Casimir bounds for a Heisenberg magnet on a graph of seven sites and eleven bonds

Site i has spin sᵢ and spin vector Sᵢ (ħ = 1). Enclose the lowest eigenvalue E₀ of
  (a) H = S₁·S₂ + S₂·S₃ + 3S₂·S₄ + 3S₃·S₄ + 3S₃·S₅ + 4S₄·S₅ + S₄·S₆ + S₄·S₇ + S₅·S₆ + 3S₅·S₇ + 3S₆·S₇, with spin 1/2 on sites 1, 2, 3, 4 and 5; 3/2 on sites 6 and 7
  (b) H = S₁·S₂ + S₂·S₃ + S₂·S₄ + S₃·S₄ + S₃·S₅ + S₄·S₅ + S₄·S₆ + S₄·S₇ + S₅·S₆ + S₅·S₇ + S₆·S₇, with all spins 1/2

Bounds are rounded outwards (lower ones down, upper ones up). Percentages come from the rounded numbers as printed.

(a) Giving each term its own lowest eigenvalue, E₀ ≥ −30. Larger blocks can do better, and the addition of angular momenta solves some of them.

If the spins of two groups of sites add up to p ≥ q, the scalar product of their spin vectors is at least −q(p + 1). Allowing stars (a site with some of its neighbours), write H as the sum of the left sides in
  2S₆·S₇ ≥ −2·(3/2)·(5/2) = −15/2
  S₂·(S₁ + S₄) ≥ −(1/2)·2 = −1
  S₃·(S₂ + S₄ + S₅) ≥ −(1/2)·(5/2) = −5/4
  S₄·(S₂ + S₃ + S₅) ≥ −5/4
  S₄·(S₂ + S₃ + S₅ + S₆ + S₇) ≥ −(1/2)·(11/2) = −11/4
  S₅·(S₃ + S₄ + S₇) ≥ −(1/2)·(7/2) = −7/4
  S₅·(S₃ + S₄ + S₆ + S₇) ≥ −(1/2)·5 = −5/2
  S₇·(S₅ + S₆) ≥ −(3/2)·3 = −9/2
The shared terms add up: 2 + 1 = 3 for S₆·S₇; 1 + 1 + 1 = 3 for S₂·S₄, S₃·S₄, S₃·S₅, S₅·S₇; 1 + 1 + 1 + 1 = 4 for S₄·S₅. So E₀ ≥ −45/2 = −22.5.

Over all pairs of a group with total spin S, Σ Sᵢ·Sⱼ = [S(S+1) − Σ sᵢ(sᵢ+1)]/2. Allowing fully connected groups, write H as the sum of the left sides in
  S₂·(S₁ + S₄) ≥ −1
  S₄·(S₂ + S₅) ≥ −1
  S₅·(S₃ + S₄ + S₇) ≥ −7/4
  S₇·(S₅ + S₆) ≥ −9/2
  S₂·S₃ + S₂·S₄ + S₃·S₄ ≥ (3/4 − 3·(3/4))/2 = −3/4
  2[S₃·S₄ + S₃·S₅ + S₄·S₅] ≥ 2(3/4 − 3·(3/4))/2 = −3/2
  S₄·S₆ + S₄·S₇ + S₆·S₇ ≥ (3/4 − 3/4 − 2·(15/4))/2 = −15/4
  S₅·S₆ + S₅·S₇ + S₆·S₇ ≥ −15/4
Here 1 + 1 + 1 = 3 for S₂·S₄, S₅·S₇, S₆·S₇; 1 + 1 + 2 = 4 for S₄·S₅; 1 + 2 = 3 for S₃·S₅, S₃·S₄. So E₀ ≥ −18. Allowing bipartite blocks (two groups with every bond between them) gains nothing.

For an upper bound, take the state with
  S₅ + S₆ (spin 2) and S₃ + S₇ (spin 2) coupled to spin 0, with scalar product −6
  the singlet S₂·S₄ = −3/4
  S₁ᶻ = 1/2
In a group of sites at its largest spin p, Sᵢ acts as sᵢ/p times the group's spin, and an inner bond gives sᵢsⱼ. A bond between separate factors of the state gives ⟨Sᵢᶻ⟩⟨Sⱼᶻ⟩. This gives ⟨H⟩ = 3·(−3/4) + 3·(−3/8) + 3/4 + 3·(−9/8) + 3·(−27/8) = −129/8 = −16.125.

Hence −18 ≤ E₀ ≤ −16.125, a gap of 12% of the trial energy's depth below the spectrum's mean (at 0). Numerically (uncertified) E₀ ≈ −16.8830, so the lower bound has 60% of the slack.

(b) Term by term, E₀ ≥ −33/4.

Allowing stars, write H as the sum of the left sides in
  (1/2)S₁·S₂ ≥ −(1/2)·(1/2)·(3/2) = −3/8
  (1/2)S₂·(S₁ + S₃ + S₄) ≥ −(1/2)·(1/2)·(5/2) = −5/8
  (1/2)S₃·(S₂ + S₄ + S₅) ≥ −5/8
  (1/2)S₄·(S₂ + S₃ + S₅ + S₆ + S₇) ≥ −(1/2)·(1/2)·(7/2) = −7/8
  (1/2)S₅·(S₃ + S₄ + S₆ + S₇) ≥ −(1/2)·(1/2)·3 = −3/4
  (1/2)S₆·(S₄ + S₅ + S₇) ≥ −5/8
  (1/2)S₇·(S₄ + S₅ + S₆) ≥ −5/8
Here 1/2 + 1/2 = 1 for S₁·S₂, S₂·S₃, S₂·S₄, S₃·S₄, S₃·S₅, S₄·S₅, S₄·S₆, S₄·S₇, S₅·S₆, S₅·S₇, S₆·S₇. So E₀ ≥ −9/2 = −4.5.

Allowing fully connected groups, write H as the sum of the left sides in
  (1/2)S₁·S₂ ≥ −3/8
  (1/2)S₂·(S₁ + S₃ + S₄) ≥ −5/8
  (1/2)S₅·(S₃ + S₆ + S₇) ≥ −5/8
  (1/2)[S₂·S₃ + S₂·S₄ + S₃·S₄] ≥ (1/2)(3/4 − 3·(3/4))/2 = −3/8
  (1/2)[S₃·S₄ + S₃·S₅ + S₄·S₅] ≥ −3/8
  (1/2)[S₄·S₅ + S₄·S₆ + S₄·S₇ + S₅·S₆ + S₅·S₇ + S₆·S₇] ≥ (1/2)(0 − 4·(3/4))/2 = −3/4
  (1/2)[S₄·S₆ + S₄·S₇ + S₆·S₇] ≥ −3/8
Here 1/2 + 1/2 = 1 for S₁·S₂, S₂·S₃, S₂·S₄, S₃·S₅, S₅·S₆, S₅·S₇, S₃·S₄, S₄·S₅, S₄·S₆, S₄·S₇, S₆·S₇. So E₀ ≥ −7/2 = −3.5. Allowing bipartite blocks gains nothing.

For an upper bound, take 2a + 2b − 2c + d, where a = (1,2)(3,4)(5,6), b = (1,2)(3,5)(4,7), c = (1,2)(4,6)(5,7), d = (2,3)(4,7)(5,6) are products of singlets (↑↓ − ↓↑)/√2, with the free spin up. Between two of them, Sᵢ·Sⱼ is −3/4 or 3/4 times the overlap if their bonds link i to j in an odd or even number of steps, and otherwise 0. So
  ⟨a|H|a⟩ = (3/4)(−1 − 1 − 1) = −9/4
  ⟨a|b⟩ = 1/4, ⟨a|H|b⟩ = (3/16)(−1 − 1 − 1 + 1 − 1 − 1 − 1 − 1 + 1) = −15/16
  ⟨a|c⟩ = −1/4, ⟨a|H|c⟩ = (−3/16)(−1 − 1 − 1 + 1 − 1 − 1 − 1 − 1 + 1) = 15/16
  ⟨a|d⟩ = 1/4, ⟨a|H|d⟩ = (3/16)(−1 − 1 + 1 − 1 − 1 − 1) = −3/4
  ⟨b|H|b⟩ = (3/4)(−1 − 1 − 1) = −9/4
  ⟨b|c⟩ = −1/4, ⟨b|H|c⟩ = (−3/16)(−1 − 1 − 1 + 1 − 1 − 1 − 1 − 1 + 1) = 15/16
  ⟨b|d⟩ = 1/4, ⟨b|H|d⟩ = (3/16)(−1 − 1 − 1 − 1 − 1) = −15/16
  ⟨c|H|c⟩ = (3/4)(−1 − 1 − 1) = −9/4
  ⟨c|d⟩ = −1/4, ⟨c|H|d⟩ = (−3/16)(−1 − 1 + 1 − 1 − 1 − 1 − 1 + 1) = 3/4
  ⟨d|H|d⟩ = (3/4)(−1 − 1 − 1) = −9/4
and ⟨H⟩ = [4·(−9/4) + 8·(−15/16) − 8·(15/16) + 4·(−3/4) + 4·(−9/4) − 8·(15/16) + 4·(−15/16) + 4·(−9/4) − 4·(3/4) − 9/4]/[4 + 8·(1/4) − 8·(−1/4) + 4·(1/4) + 4 − 8·(−1/4) + 4·(1/4) + 4 − 4·(−1/4) + 1] = −123/44 ≤ −2.7954.

Hence −3.5 ≤ E₀ ≤ −2.7954, a gap of 25% of the trial energy's depth below the spectrum's mean (at 0). Numerically E₀ ≈ −2.8471, so the lower bound has 93% of the slack.